Raising a lower bound with T1 and T2 operators, a few at a time: 5 electrons in 4 orbitals of CCl at 1.59 Å

CCl, with its nuclei 1.59 Å apart along z. We keep 5 electrons in 4 delocalized ROHF/cc-pVDZ orbitals of the doublet, named by their main parts, and freeze the other 18. Filled in the mean field: 1 = σ(C–Cl) + s(C), 2 = σ(C–Cl) − s(C). Half filled: 3 = p(C). Empty: 4 = σ*(C–Cl).

Let a_p and b_p remove an up and a down electron from orbital p, and E_pq = a_p†a_q + b_p†b_q. Then H = Σ h_pq E_pq + ½ Σ (pq|rs) (E_pq E_rs − δ_qr E_ps) is defined by these rounded integrals, with h_pq = h_qp and (pq|rs) = (qp|rs) = (rs|pq). Any others are set to zero. That can drop small repulsion integrals, apart from their mean field, which we add to h. With that and the rounding, this H is only a model of the active space. Energies are in millihartree.
h11 = −3008, h22 = −2384, h33 = −2221, h44 = −1925, h12 = 3, h14 = −292, h24 = −65
(11|11) = 671, (11|22) = 446, (11|33) = 481, (11|44) = 574, (22|22) = 570, (22|33) = 496, (22|44) = 458, (33|33) = 534, (33|44) = 471, (44|44) = 551
(12|12) = 59, (13|13) = 48, (14|14) = 109, (23|23) = 65, (24|24) = 64, (34|34) = 29
(11|12) = 68, (11|14) = 56, (11|24) = −42, (22|12) = −53, (22|14) = 56, (22|24) = 77, (33|12) = −39, (33|14) = 92, (33|24) = 29, (44|12) = 31, (44|14) = 60, (44|24) = −11
(12|14) = −37, (12|24) = −46, (13|23) = −42, (13|34) = 29, (14|24) = 33, (23|34) = −14

E₀ is the lowest energy of this finite-basis H for 5 electrons with total spin 1/2. ⟨H⟩ is linear in the moments γ_pq = ⟨E_pq⟩ and Γ(pq|rs) = ⟨E_pq E_rs⟩ − δ_qr γ_ps, the spin-free one- and two-electron reduced density matrices (RDMs). As H is real, we can take the state to be real, with γ_pq = γ_qp and Γ(pq|rs) = Γ(rs|pq) = Γ(qp|sr). Minimizing ⟨H⟩ over all values of the moments that meet a chosen set of necessary conditions is a semidefinite program, and gives a lower bound (the variational 2-RDM method, or bootstrap).

Our operators are the excitations E_pq, the triplet excitations M_pq = √6 b_p†a_q, the singlet pairs S_pq = b_q a_p + b_p a_q, the triplet pairs T_pq = √6 a_q a_p, the hole pairs S† and T†, and c_p = √2 a_p and c†. The square roots only clear fractions. Averaging a state over all directions of its spin leaves γ and Γ unchanged, so we always do so, for trial states too. Then γ and Γ determine the averages of our operators' products, through ⟨a_p†a_q⟩ = γ_pq/2, ⟨a_p†b_r†b_s a_q⟩ = [2Γ(pq|rs) + Γ(ps|rq)]/6 and ⟨a_p†a_r†a_s a_q⟩ = [Γ(pq|rs) − Γ(ps|rq)]/6, and the same with a and b exchanged.

The N-representability conditions that we impose are:
- Sum rules, two for the number of electrons and one for the total spin: Σ γ_pp = 5, Σ_r Γ(pq|rr) = 4γ_pq and Σ Γ(pq|qp) = −4.
- The square O†O has ⟨O†O⟩ ≥ 0 for every real combination O of the operators in a chosen basis, so that their moment matrix ⟨A†B⟩ is positive semidefinite. It has a block for each type of operator, and the constant 1 counts as type E. Complete blocks give the P (S, T), Q (S†, T†) and G (E, M) conditions.

For a cubic operator O, the three-body terms cancel in the anticommutator {O†, O} = O†O + OO†, which we take as its square. So ⟨{O†, O}⟩ ≥ 0 is one more condition on the same moments (Erdahl). Cubic operators in the basis get blocks of their own, with entries ⟨{A†, B}⟩. The blocks Ec and Ma hold the products E_pq c_r (spin 1/2) and M_pq a_r (spin 3/2), and if complete they give the T2 condition. Sc and Ta hold S_pq c_r (spin 1/2) and T_pq a_r (spin 3/2), and give T1. Not all are independent, as S_pq c_r + S_qr c_p + S_rp c_q = 0. As in the T2′ condition, block Ec can also take linear operators L′ and L″, through ⟨(O + L′)†(O + L′) + (O + L″)(O + L″)†⟩ ≥ 0. We still write this as ⟨{O†, O}⟩, counting L′ and L″ among O's terms and marking them, as in c1′ and c1″.

This H is small enough to diagonalize, so we do that first. To make a trial state, we take the main kets of the exact lowest state, and optimize and round their amplitudes. This trial state, which we don't normalize, gives an upper bound. In its kets, pq creates the singlet pair a_p†b_q† + a_q†b_p†, pp creates a_p†b_p†, and a lone p creates a_p†.
ψ = 500|11 22 3⟩ − 25|11 44 3⟩ − 25|22 44 3⟩ − 15|13 22 4⟩ + 11|12 44 3⟩ + 10|11 23 4⟩ − 6|14 22 3⟩ + 4|11 24 3⟩
Its energy is U ≈ −8268.821, and its correlation energy, counted from its first ket, is 11.8. The orbitals hold 1.99, 1.99, 1.00 and 0.01 electrons, each rounded separately. By the gap we mean U minus the lower bound, and by a gain or loss a rise or fall of the lower bound. We also use E₀ to judge our progress and decide when to stop.

We start with every linear and quadratic operator in the basis. The bound is then −8269.979.

At each step we look for single operators or small groups that would rule out the current minimizer, and shortlist them, mainly by cheap estimates that use ψ. We try each candidate by solving again, and keep the one that raises the bound most per operator. Those that we show or work through are picked afterwards: the winner, and a sample that favours large gains and violations. Choices are made before rounding, and ties or very near ties are broken arbitrarily. Gains, losses and computed bounds follow from the rounded gaps, so a very small gain or loss shows as zero. Moments, matrix entries, weights and other diagnostics are each rounded from unrounded values, so they can disagree in the last digits, or show as zero when small. Numbers are computed in floating point unless they are called proved. Proved bounds are rounded outwards, and the windows between them come from the printed numbers, as do percentages. By the minimizer we mean the optimal moments, taken near their analytic centre if they aren't unique.

The dual solution is a certificate: it writes ⟨H⟩ as the bound plus nonnegative terms, such as weighted squares. A term's slack is its value in ψ, so the slacks add up to the gap and show where the bound, or ψ, falls short. In a tight certificate, an operator's square can therefore have a large weight only if the operator nearly annihilates ψ. A certificate's split into squares isn't unique, so squares that we quote in different places can come from different splits. If a square averages to −v at the minimizer, forcing it up to zero should raise the bound by about kv²/2, where k is its stiffness. A new operator often gains more than that, since it allows other squares too. One extra solve gives the stiffness of every square: 1/k = gᵀ(∇²Φ)⁻¹g, where g is the gradient of that average with respect to the independent moments, and Φ = −μ Σ log det is the interior-point solver's barrier, summed over the blocks and scalar inequalities, at the central path's point with μ = gap/200.

Step 1. The gap is 1.158. We try 22 candidates, and show 8.
(a) The minimizer has Γ(44|44) = 0.0141 (0.0118 in ψ) and Γ(13|34) = −0.065 (−0.049 in ψ; coefficient 58 in ⟨H⟩, counting every term with this moment). For A = M41a4, B = M42a4 and C = M33a4,
⟨{A†, A}⟩ = 3γ44 − Γ(11|44) − 2Γ(14|41) − 3Γ(44|44) = 0
⟨{A†, B}⟩ = −Γ(12|44) − 2Γ(14|42) = 0.000, ⟨{B†, B}⟩ = 3γ44 − Γ(22|44) − 2Γ(24|42) − 3Γ(44|44) = 0.000
⟨{A†, C}⟩ = −2Γ(13|34) − Γ(14|33) = 0.12, ⟨{B†, C}⟩ = −2Γ(23|34) − Γ(24|33) = −0.08, ⟨{C†, C}⟩ = 3γ33 − 3Γ(33|33) − Γ(33|44) − 2Γ(34|43) = 3.00
So O = A − 0.7B − 0.06C has ⟨{O†, O}⟩ = −0.010, against 0.0061 in ψ.
Adding M33a4, M41a4 and M42a4 would give the enlarged matrix the lowest eigenvalue −0.0074, whose eigenvector's square has stiffness 21000, which suggests a gain of 0.57. They gain 0.294, though none of them helps alone.
(b) The minimizer has Γ(44|44) = 0.0141 (0.0118 in ψ) and Γ(14|41) = −0.0060 (−0.0078 in ψ; coefficient 109 in ⟨H⟩). For A = M41a4 and B = M33a4,
⟨{A†, A}⟩ = 3γ44 − Γ(11|44) − 2Γ(14|41) − 3Γ(44|44) = 0
⟨{A†, B}⟩ = −2Γ(13|34) − Γ(14|33) = 0.124, ⟨{B†, B}⟩ = 3γ33 − 3Γ(33|33) − Γ(33|44) − 2Γ(34|43) = 3.00
So O = A − 0.04B has ⟨{O†, O}⟩ = −0.0051, against 0.0046 in ψ.
Adding M33a4 and M41a4 would give eigenvalue −0.0051 and stiffness 27000, so we expect 0.35. They gain 0.143, though neither helps alone.
(c) The minimizer has Γ(34|43) = −0.009 (−0.005 in ψ; coefficient 29 in ⟨H⟩) and Γ(44|44) = 0.0141 (0.0118 in ψ). For A = E43c4, B = E44c3 and C = E13c4,
⟨{A†, A}⟩ = 2γ44 + Γ(33|44) + 2Γ(34|43) − Γ(44|44) = 0.0132
⟨{A†, B}⟩ = −γ44 − Γ(44|44) = −0.0281, ⟨{B†, B}⟩ = 2γ44 + 2Γ(44|44) = 0.056
⟨{A†, C}⟩ = 2γ14 + 2Γ(13|34) − Γ(14|44) = −0.119, ⟨{B†, C}⟩ = −γ14 − Γ(13|34) − Γ(14|44) = 0.06, ⟨{C†, C}⟩ = 2γ11 − Γ(11|44) + 2Γ(13|31) + Γ(33|44) = 2.00
So O = A + 0.4B + 0.05C has ⟨{O†, O}⟩ = −0.0048, against 0.0046 in ψ.
Adding E13c4, E43c4 and E44c3 would give eigenvalue −0.0042 and stiffness 15000, so we expect 0.13. They gain 0.093, though none of them helps alone.
Gains from other candidates: E31c1, E31c4 and E32c4 → 0.040; E41c3, E43c4 and E44c3 → 0.035; S11c2, S33c2 and S44c2 → 0.020; S11c3, S13c4 and S23c4 → 0.060; S13c2, S34c1 and S34c2 → 0.099.
We keep M33a4, M41a4 and M42a4. The new certificate has M33a4 in the square of M41a4 − 0.59 M42a4 − 0.06 M33a4, with weight 56, and its cross terms with M33a4 supply 13 of the coefficient 58 of Γ(13|34) in ⟨H⟩.

Step 2. The gap is 0.864. We try 22 candidates, and show 7.
Slack in each block or other part of the certificate, leaving out any that rounds to zero: E 0.17, M 0.13, S 0.02, S† 0.09, T† 0.14, Ma 0.31.
Terms with most slack, taking at most one from each block: the square of M41a4 − 0.59 M42a4 − 0.06 M33a4 with weight 56 has 0.31; the square of T14† + 0.25 T24† − 0.03 T12† with weight 70 has 0.13.
The minimizer has γ44 = 0.0148 (0.0138 in ψ). For A = S44c1, B = S22c1 and C = S11c2,
⟨{A†, A}⟩ = 8 − 4γ11 − 8γ44 + 4Γ(11|44) + 4Γ(44|44) = 0.0188
⟨{A†, B}⟩ = 4Γ(24|24) = −0.414, ⟨{B†, B}⟩ = 8 − 4γ11 − 8γ22 + 4Γ(11|22) + 4Γ(22|22) = 7.94
⟨{A†, C}⟩ = −4Γ(14|24) = 0.17, ⟨{B†, C}⟩ = 4γ12 − 4Γ(11|12) − 4Γ(12|22) = 0.00, ⟨{C†, C}⟩ = 8 − 8γ11 − 4γ22 + 4Γ(11|11) + 4Γ(11|22) = 7.94
So O = A + 0.05B − 0.02C has ⟨{O†, O}⟩ = −0.0064, against 0.00005 in ψ.
Adding S11c2, S22c1 and S44c1 would give eigenvalue −0.0064 and stiffness 20000, so we expect 0.41. They gain 0.241, though none of them helps alone.
Other candidates:
add | lowest eigenvector of the enlarged matrix | eigenvalue −v | eigenvector's square in ψ | k | kv²/2 | gain
E31c2, E34c1, E34c2 | 0.8 E34c2 + 0.6 E34c1 + 0.06 E31c2 | −0.0049 | 0.0035 | 8900 | 0.11 | 0.049
E32c1, E34c1, E34c4 | E34c1 − 0.06 E34c4 − 0.04 E32c1 | −0.0034 | 0.0078 | 17000 | 0.10 | 0.034
M12a3, M21a3 | 0.7 M12a3 + 0.7 M21a3 | −0.0032 | 0.00069 | 14000 | 0.072 | 0.053
M12a3, M21a3, M42a3 | 0.8 M12a3 + 0.7 M21a3 − 0.013 M42a3 | −0.0037 | 0.00053 | 14000 | 0.10 | 0.064
S13c2, S34c1, S34c2 | 0.8 S34c2 + 0.5 S34c1 + 0.06 S13c2 | −0.0052 | 0.0036 | 9200 | 0.12 | 0.052
S33c2 | S33c2 | −0.0034 | 0 | 5200 | 0.030 | 0.029
We keep S11c2, S22c1 and S44c1. To see why S44c1 and S22c1 go together, note that S44c1|11 44 3⟩ = S22c1|11 22 3⟩. These kets have amplitudes −25 and 500 in ψ, so they cancel in S44c1 + 0.05 S22c1. Its square averages to 0.0039 in ψ, against 0.024 for S44c1 alone. The new certificate has S22c1 in the square of S44c1 + 0.05 S22c1 + …, with weight 51, and its cross terms with S22c1 supply 21 of the coefficient 64 of Γ(24|24) in ⟨H⟩.

Step 3. The gap is 0.623. We try 24 candidates, and show 7.
(a) The minimizer has Γ(34|43) = −0.010 (−0.005 in ψ; coefficient 29 in ⟨H⟩). For A = E34c2, B = E34c1 and C = E31c2,
⟨{A†, A}⟩ = 2γ33 − Γ(22|33) + Γ(22|44) + 2Γ(34|43) = 0.004
⟨{A†, B}⟩ = −Γ(12|33) + Γ(12|44) = −0.0041, ⟨{B†, B}⟩ = 2γ33 − Γ(11|33) + Γ(11|44) + 2Γ(34|43) = 0.004
⟨{A†, C}⟩ = 2Γ(13|34) + Γ(14|22) = −0.101, ⟨{B†, C}⟩ = Γ(12|41) − Γ(23|34) = −0.04, ⟨{C†, C}⟩ = 2γ33 + Γ(11|22) + 2Γ(13|31) − Γ(22|33) = 2.00
So O = A + 0.7B + 0.06C has ⟨{O†, O}⟩ = −0.0081, against 0.0046 in ψ.
Adding E31c2, E34c1 and E34c2 would give eigenvalue −0.0058 and stiffness 9400, so we expect 0.16. They gain 0.058, though none of them helps alone.
(b) The minimizer has Γ(11|24) = −0.004 (−0.008 in ψ; coefficient −84 in ⟨H⟩) and Γ(11|44) = 0.0135 (0.0144 in ψ). For A = S44c1, B = S24c1, C = S22c1 and D = S11c2,
⟨{A†, A}⟩ = 8 − 4γ11 − 8γ44 + 4Γ(11|44) + 4Γ(44|44) = 0.0251
⟨{A†, B}⟩ = −4γ24 + 2Γ(11|24) + 4Γ(24|44) = 0.00188, ⟨{B†, B}⟩ = 4 − 2γ11 − 2γ22 − 2γ44 + Γ(11|22) + Γ(11|44) + 2Γ(22|44) + 2Γ(24|42) = 0.0011
⟨{A†, C}⟩ = 4Γ(24|24) = −0.414, ⟨{B†, C}⟩ = −4γ24 + 2Γ(11|24) + 4Γ(22|24) = −0.009, ⟨{C†, C}⟩ = 8 − 4γ11 − 8γ22 + 4Γ(11|22) + 4Γ(22|22) = 7.94
⟨{A†, D}⟩ = −4Γ(14|24) = 0.169, ⟨{B†, D}⟩ = 2γ14 − 2Γ(11|14) − 2Γ(12|24) − 2Γ(14|22) = −0.012, ⟨{C†, D}⟩ = 4γ12 − 4Γ(11|12) − 4Γ(12|22) = −0.01, ⟨{D†, D}⟩ = 8 − 8γ11 − 4γ22 + 4Γ(11|11) + 4Γ(11|22) = 7.94
So O = A − 0.7B + 0.05C − 0.02D has ⟨{O†, O}⟩ = −0.0018, against 0.0013 in ψ.
Adding S24c1 would give eigenvalue −0.0012 and stiffness 24000, so we expect 0.017. It gains 0.023.
Gains from other candidates: M11a3 → 0.000; M12a3 and M21a3 → 0.031; M12a3, M21a3 and M22a3 → 0.040; S12c4 → 0.007; S14c2 → 0.019.
We keep S24c1, which takes three electrons from σ(C–Cl) + s(C), σ(C–Cl) − s(C) and σ*(C–Cl). Since S24c1 takes an electron from the nearly empty σ*(C–Cl), and its adjoint puts an electron into the nearly full σ(C–Cl) − s(C), both nearly annihilate ψ, and its square averages to only 0.0023 there. The new certificate has S24c1 in the square of S44c1 − 0.24 S24c1 + 0.05 S22c1 + …, with weight 51, and its cross terms with S24c1 supply −52 of the coefficient −84 of Γ(11|24) in ⟨H⟩.

Step 4. The gap is 0.600. We try 38 candidates, and show 5.
The off-diagonal moments that lower the minimizer's energy most, relative to ψ, are Γ(13|34) = −0.055 (−0.049 in ψ; coefficient 58 in ⟨H⟩), Γ(14|14) = −0.1024 (−0.0992 in ψ; coefficient 109 in ⟨H⟩), Γ(11|24) = −0.004 (−0.008 in ψ; coefficient −84 in ⟨H⟩) and Γ(23|34) = 0.042 (0.032 in ψ; coefficient −28 in ⟨H⟩).
Gains from some candidates: E31c2, E34c1 and E34c2 → 0.051; E43c4 and E44c3 → 0.014; M12a3 and M21a3 → 0.029; M12a3, M21a3 and M22a3 → 0.036; S13c2, S34c1 and S34c2 → 0.052.
A larger group can help where its members can't. So when progress is slow, we may also add many of a block's operators at once, and repeatedly drop those that the certificate needs least. Of the groups along the way that are small enough for one step (never over 14) and keep over 15% of the gain that the pruning starts with, we take the one that gains most per operator. Blocks that are hardly violated or lack fewer than four operators are left out. A dash means that the operators added gain too little to be worth pruning, or that pruning left no such group. In block Ec the pruning starts from only 64 of the missing operators.
block | lowest eigenvalue if complete | missing operators | gain from all | group left by pruning | its gain | per operator
Ec | −0.010 | 72 | 0.597 | E13c4, E21c2, E21c4, E24c1, E31c3, E41c1, E41c2, E43c4, E44c3 | 0.169 | 0.019
Ma | −0.0044 | 21 | 0.231 | M11a4, M12a3, M12a4, M21a3, M21a4, M22a4, M31a3, M32a3, M41a2, M43a4 | 0.174 | 0.017
Sc | −0.014 | 20 | 0.234 | S11c3, S13c2, S13c4, S22c3, S23c4, S34c1, S34c2 | 0.151 | 0.022
We keep S11c3, S13c2, S13c4, S22c3, S23c4, S34c1 and S34c2.

Step 5. The gap is 0.449. We try 22 candidates, and show 8.
Slack by part: E 0.002, M 0.048, S 0.004, S† 0.117, Ma 0.157, Sc 0.121.
Terms with most slack: the square of M41a4 − 0.7 M42a4 − 0.05 M33a4 with weight 28 has 0.16; the square of S13† − 0.99 S23† + 0.09 S34† with weight 83 has 0.11; the square of S34c2 + 0.85 S34c1 − 0.85 S23c4 − 0.66 S13c4 + … with weight 15 has 0.10.
The minimizer has Γ(44|44) = 0.0128 (0.0118 in ψ) and Γ(33|44) = 0.0148 (0.0138 in ψ). For A = M43a4, B = M13a4, C = M41a3 and D = M23a4,
⟨{A†, A}⟩ = 3γ44 − Γ(33|44) − 2Γ(34|43) − 3Γ(44|44) = 0.0005
⟨{A†, B}⟩ = 3γ14 − Γ(13|34) − 2Γ(14|33) − 3Γ(14|44) = 0.056, ⟨{B†, B}⟩ = 3γ11 − 2Γ(11|33) − 2Γ(11|44) − Γ(13|31) − Γ(14|41) + Γ(33|44) − Γ(34|43) = 2.99
⟨{A†, C}⟩ = Γ(13|34) − Γ(14|33) + 3Γ(14|44) = −0.056, ⟨{B†, C}⟩ = 3Γ(14|14) = −0.31, ⟨{C†, C}⟩ = 3γ44 + Γ(11|33) − 2Γ(11|44) − Γ(13|31) − Γ(14|41) − 2Γ(33|44) − Γ(34|43) = 2.99
⟨{A†, D}⟩ = 3γ24 − Γ(23|34) − 2Γ(24|33) − 3Γ(24|44) = −0.041, ⟨{B†, D}⟩ = 3γ12 − 2Γ(12|33) − 2Γ(12|44) − Γ(13|32) − Γ(14|42) = 0.01, ⟨{C†, D}⟩ = 3Γ(14|24) = −0.11, ⟨{D†, D}⟩ = 3γ22 − 2Γ(22|33) − 2Γ(22|44) − Γ(23|32) − Γ(24|42) + Γ(33|44) − Γ(34|43) = 2.99
So O = A − 0.02B + 0.02C + 0.01D has ⟨{O†, O}⟩ = −0.0019, against 0.00049 in ψ.
Adding M13a4, M23a4, M41a3 and M43a4 would give eigenvalue −0.0020 and stiffness 44000, so we expect 0.088. They gain 0.075.
Other candidates:
add | eigenvector | −v | in ψ | k | kv²/2 | gain
E13c4, E23c4, E41c3, E43c4, E44c3 | 0.9 E43c4 + 0.4 E44c3 + 0.03 E13c4 − 0.03 E23c4 + … | −0.00048 | 0.0017 | 110000 | 0.013 | 0.010
M11a4, M12a4, M21a4, M32a3 | 0.6 M12a4 + 0.5 M21a4 + 0.4 M11a4 + 0.4 M41a4 + … | −0.00028 | 0.0013 | 330000 | 0.013 | 0.015
M13a4, M23a4, M41a3, M42a3, M43a4 | M43a4 − 0.017 M13a4 + 0.017 M41a3 + 0.013 M23a4 + … | −0.0026 | 0.00001 | 48000 | 0.16 | 0.115
M23a4, M41a3, M43a4 | M43a4 + 0.019 M41a3 + 0.014 M23a4 | −0.0012 | 0.0013 | 43000 | 0.031 | 0.028
S12c3 | 0.7 S34c2 + 0.6 S34c1 − 0.3 S23c4 + 0.023 S12c3 + … | −0.00066 | 0.0020 | 74000 | 0.016 | 0.018
S23c1 | 0.7 S34c2 + 0.6 S34c1 − 0.3 S23c4 − 0.023 S23c1 + … | −0.00066 | 0.0020 | 74000 | 0.016 | 0.018
S33c1 | 0.9 S44c1 + 0.5 S33c1 − 0.08 S24c1 + 0.05 S22c1 + … | −0.0017 | 0.00013 | 16000 | 0.023 | 0.017
We keep M13a4, M23a4, M41a3, M42a3 and M43a4.

Step 6. The gap is 0.334. We try 22 candidates, and show 8.
Terms with most slack: the square of S34c2 + 0.9 S34c1 − 0.18 S23c4 + 0.06 S13c2 + … with weight 49 has 0.18; the square of S13† − 0.98 S23† + 0.08 S34† with weight 52 has 0.06.
add | eigenvector | −v | in ψ | k | kv²/2 | gain
E43c3 | E43c3 | −0.00038 | 0 | 69000 | 0.005 | 0.006
M11a3, M12a3, M21a3 | 0.6 M21a3 + 0.6 M12a3 + 0.5 M43a4 − 0.2 M11a3 + … | −0.0020 | 0.00016 | 30000 | 0.060 | 0.062
M11a3, M22a3 | 0.7 M43a4 − 0.5 M11a3 − 0.5 M22a3 + … | −0.0011 | 0.00006 | 110000 | 0.067 | 0.048
M12a3, M21a3 | 0.6 M21a3 + 0.6 M12a3 + 0.5 M43a4 + … | −0.0018 | 0.00003 | 38000 | 0.062 | 0.058
S12c3 | 0.7 S34c1 + 0.7 S34c2 − 0.1 S23c4 + 0.03 S12c3 + … | −0.0010 | 0.0017 | 66000 | 0.033 | 0.058
S23c1 | 0.7 S34c1 + 0.7 S34c2 − 0.1 S23c4 − 0.03 S23c1 + … | −0.0010 | 0.0017 | 65000 | 0.033 | 0.058
S33c1 | 0.9 S33c1 + 0.4 S44c1 − 0.08 S24c1 + … | −0.0019 | 0.00004 | 10000 | 0.018 | 0.016
S44c2 | 0.8 S44c2 − 0.7 S44c1 + 0.05 S11c2 − 0.05 S22c1 + … | −0.0023 | 0.00005 | 9400 | 0.025 | 0.042
We keep S12c3, which takes three electrons from σ(C–Cl) + s(C), σ(C–Cl) − s(C) and p(C).

Step 7. The gap is 0.276. We try 19 candidates, and show 9.
Slack by part: E 0.001, M 0.051, S 0.001, S† 0.071, T† 0.003, Sc 0.149.
(a) For A = S33c1,
⟨{A†, A}⟩ = 8 − 4γ11 − 8γ33 + 4Γ(11|33) + 4Γ(33|33) = −0.0008
So O = A has ⟨{O†, O}⟩ = −0.00080, against 0 in ψ.
Adding S33c1 would give eigenvalue −0.0013 and stiffness 15000, so we expect 0.013. It gains 0.010.
(b) The minimizer has Γ(33|44) = 0.0144 (0.0138 in ψ). For A = E43c3,
⟨{A†, A}⟩ = γ44 + Γ(33|33) − Γ(33|44) = −0.00008
So O = A has ⟨{O†, O}⟩ = −0.000080, against 0 in ψ.
Adding E43c3 would give eigenvalue −0.000085 and stiffness 82000, so we expect less than 0.001. It gains 0.001.
(c) The minimizer has Γ(12|44) = −0.0069 (−0.0078 in ψ; coefficient 62 in ⟨H⟩) and γ44 = 0.0142 (0.0138 in ψ). For A = S44c1, B = S44c2, C = S11c2 and D = S22c1,
⟨{A†, A}⟩ = 8 − 4γ11 − 8γ44 + 4Γ(11|44) + 4Γ(44|44) = 0.0252
⟨{A†, B}⟩ = −4γ12 + 4Γ(12|44) = −0.0144, ⟨{B†, B}⟩ = 8 − 4γ22 − 8γ44 + 4Γ(22|44) + 4Γ(44|44) = 0.0253
⟨{A†, C}⟩ = −4Γ(14|24) = 0.150, ⟨{B†, C}⟩ = 4Γ(14|14) = −0.420, ⟨{C†, C}⟩ = 8 − 8γ11 − 4γ22 + 4Γ(11|11) + 4Γ(11|22) = 7.94
⟨{A†, D}⟩ = 4Γ(24|24) = −0.422, ⟨{B†, D}⟩ = −4Γ(14|24) = 0.150, ⟨{C†, D}⟩ = 4γ12 − 4Γ(11|12) − 4Γ(12|22) = 0.00, ⟨{D†, D}⟩ = 8 − 4γ11 − 8γ22 + 4Γ(11|22) + 4Γ(22|22) = 7.94
So O = A − 0.9B − 0.07C + 0.07D has ⟨{O†, O}⟩ = −0.0025, against 0.00015 in ψ.
Adding S44c2 would give eigenvalue −0.0014 and stiffness 15000, so we expect 0.015. It gains 0.028.
Gains from other candidates: M11a3 → 0.013; M11a3, M12a3 and M21a3 → 0.048; M11a3 and M22a3 → 0.038; M12a3 and M21a3 → 0.039; M22a3 → 0.006; S33c2 → 0.002.
We keep S44c2, which takes three electrons from σ(C–Cl) − s(C) and σ*(C–Cl). Since S44c2 takes an electron from the nearly empty σ*(C–Cl), and its adjoint puts an electron into the nearly full σ(C–Cl) − s(C), both nearly annihilate ψ, and its square averages to only 0.024 there. The new certificate has S44c2 in the square of S44c1 − 0.22 S44c2 − 0.14 S24c1 + 0.06 S22c1 + …, with weight 74.

Step 8. The gap is 0.248. We try 17 candidates, and show 8.
Terms with most slack: the square of S34c2 + 0.95 S34c1 − 0.1 S23c4 + 0.07 S13c2 + … with weight 44 has 0.12; the square of S23† − 0.96 S13† − 0.08 S34† with weight 50 has 0.06.
add | eigenvector | −v | in ψ | k | kv²/2 | gain
M11a3 | M43a4 − 0.3 M11a3 + … | −0.00011 | 0.00019 | 360000 | 0.002 | 0.004
M11a3, M22a3 | 0.7 M11a3 + 0.5 M22a3 − 0.4 M43a4 + … | −0.00065 | 0.00018 | 33000 | 0.007 | 0.010
M12a3, M21a3 | 0.7 M12a3 + 0.7 M21a3 + 0.3 M43a4 + … | −0.00049 | 0.000009 | 89000 | 0.011 | 0.011
S11c4 | S44c1 − 0.2 S44c2 − 0.2 S24c1 + 0.04 S11c4 + … | −0.000030 | 0.00018 | 2000000 | 0.001 | 0.002
S12c4 | 0.8 S44c1 − 0.5 S24c1 − 0.2 S12c4 − 0.2 S44c2 + … | −0.000083 | 0.00017 | 330000 | 0.001 | 0.002
S33c1 | 0.8 S44c1 + 0.6 S33c1 − 0.1 S24c1 − 0.07 S44c2 + … | −0.0013 | 0.00012 | 27000 | 0.023 | 0.011
S33c2 | 0.7 S44c2 + 0.7 S33c2 − 0.2 S44c1 + 0.04 S11c2 + … | −0.00074 | 0.000050 | 23000 | 0.006 | 0.007
S44c3 | 0.7 S34c1 + 0.7 S34c2 − 0.07 S23c4 + 0.005 S44c3 + … | −0.000077 | 0.0014 | 1100000 | 0.003 | 0.005
We keep S33c1, which takes three electrons from σ(C–Cl) + s(C) and p(C). The new certificate has S33c1 in the square of S44c1 − 0.25 S44c2 − 0.14 S24c1 + 0.04 S33c1 + …, with weight 75, and its cross terms with S33c1 supply 25 of the coefficient 29 of Γ(34|34) in ⟨H⟩.

Step 9. The gap is 0.237. We try 14 candidates, and show 4.
Gains from some candidates: M11a3 → 0.004; M11a3, M12a3 and M21a3 → 0.018; S11c4, S14c2 and S22c4 → 0.003; S44c3 → 0.005.
We again add many operators at once and prune them. In block Ec the pruning starts from only 64 of the missing operators.
block | lowest eigenvalue if complete | missing operators | gain from all | group left by pruning | its gain | per operator
Ec | −0.0021 | 72 | 0.234 | E11c3, E12c3, E13c1, E13c2, E14c3, E21c3, E23c1, E24c3, E41c3, E42c3, E43c4, E44c3 | 0.197 | 0.016
Ma | −0.0012 | 16 | 0.043 | M12a3, M21a3 | 0.011 | 0.0055
Sc | −0.00036 | 10 | 0.008 | – | – | –
We keep E11c3, E12c3, E13c1, E13c2, E14c3, E21c3, E23c1, E24c3, E41c3, E42c3, E43c4 and E44c3.

At step 3 we also tried adding many operators at once and pruning them, but got no better small group. With 34 operators added, the bound is −8268.861 and the gap is 0.040. We stop here, because little is left to gain in this way.

To judge what completing one block would gain, we can add up kv²/2 over the negative eigenvectors that it would have at the last minimizer:
block | lowest eigenvalue | Σ kv²/2 | gain
Ec | −0.00086 | 0.018 | 0.037
Ma | −0.00069 | 0.008 | 0.009
Sc | −0.00014 | 0.002 | 0.003
Ta | 0.0018 | 0 | 0.000
Completing every cubic block would leave a gap of 0.003.

Call an orbital full if it holds over 1.5 electrons in ψ, empty if under 0.5, and otherwise half-full. This is what the bound loses when a whole class of operators is taken out of the basis, leaving aside the constant and any linear operators:
block | takes electrons from | puts them into | operators | loss
Ec | full, half-full | full | 6 | 0.197
Ec | empty, half-full | full | 2 | 0.197
Ec | full, half-full | empty | 2 | 0.197
Ec | empty, half-full | empty | 2 | 0.197
Ma | empty, half-full | full | 2 | 0.083
Ma | empty, half-full | half-full | 1 | 0.000
Ma | full, half-full | empty | 2 | 0.083
Ma | empty, full | empty | 2 | 0.000
Ma | empty, half-full | empty | 1 | 0.120
Sc | full, full, full | – | 2 | 0.411
Sc | full, full, half-full | – | 4 | 0.000
Sc | empty, full, half-full | – | 4 | 0.000
Sc | empty, full, full | – | 1 | 0.014
Sc | full, half-full, half-full | – | 1 | 0.002
Sc | empty, empty, full | – | 2 | 0.411

A cheaper search takes the candidate with the highest score per operator at each step, without trying the others. Let −v be the lowest eigenvalue that the candidate's block would have at the minimizer, and s the average in ψ of that eigenvector's square. To offset the factors √6, we divide the violations in blocks Ma and Ta by 1.5 before comparing them. From the same start, each score picks up to 14 operators, and stops sooner if it finds no candidate that fits. These are its picks, and the gap after each:
By the violation v: M33a4 and M41a4 → 1.015; S33c1 and S33c2 → 0.974; S11c2, S22c1, S44c1 and S44c2 → 0.689; S13c2, S34c1 and S34c2 → 0.633; S23c1 → 0.616; S13c4 and S23c4 → 0.592.
By the relative violation v/(v + s): M33a4 and M41a4 → 1.015; E43c3 → 0.989; E13c3 → 0.988; E23c3 → 0.987; c2″ → 0.987; E24c4 → 0.986; S33c1 and S33c2 → 0.974; S33c4 → 0.973; S44c2 → 0.972; S44c1 → 0.972; S11c2 → 0.969; S22c1 → 0.689.
By their product v²/(v + s): S11c2, S22c1, S33c1 and S44c1 → 1.053; S44c2 → 0.859; S13c2, S34c1 and S34c2 → 0.777; S11c3, S13c4 and S23c4 → 0.567; S22c3 → 0.478; M41a3 and M43a4 → 0.432.
By the estimate kv²/2, capped at gap × v/(v + s): M33a4, M41a4 and M42a4 → 0.864; S11c2, S22c1 and S44c1 → 0.623; E31c2, E32c2, E34c1 and E34c2 → 0.550; E31c1, E32c1 and E32c4 → 0.511; E31c4 → 0.462.
The search above, which also added many operators at once and pruned them, left 0.449 after 14 operators.

The sum-of-squares certificate for the conditions that we chose, rounded to rational numbers and verified in exact arithmetic, proves E₀ ≥ −8268.862. These are some of its main squares:
weight | operator | slack
239 | M14 − 0.17 M24 − 0.05 M41 + 0.04 M22 + … | 0.013
144 | S12† − 0.13 S33† + 0.11 S11† − 0.1 S22† + … | <0.0001
91 | S11† + 0.53 S22† + 0.16 S33† + 0.08 S44† + … | 0.0002
70 | E14 + 0.59 E24 − 0.12 E44 + 0.44 + … | 0.001
99 | S44c1 − 0.14 S44c2 − 0.09 S24c1 + 0.05 S22c1 + … | 0.006
87 | E43c4 + 0.68 E13c2 + 0.68 E23c1 + 0.5 E44c3 + … | 0.018
Note that S11†|22 44 3⟩ = S44†|11 22 3⟩. These kets have amplitudes −25 and 500 in ψ, so they cancel in S11† + 0.05 S44†. Its square averages to 0 in ψ, against 0.010 for S11† alone.

With the trial state, we have proved −8268.862 ≤ E₀ ≤ −8268.821, a window of 0.041, or 0.35% of ψ's correlation energy. Our earlier diagonalization gave E₀ ≈ −8268.824, so the lower bound is off by 0.038 and the upper by 0.003.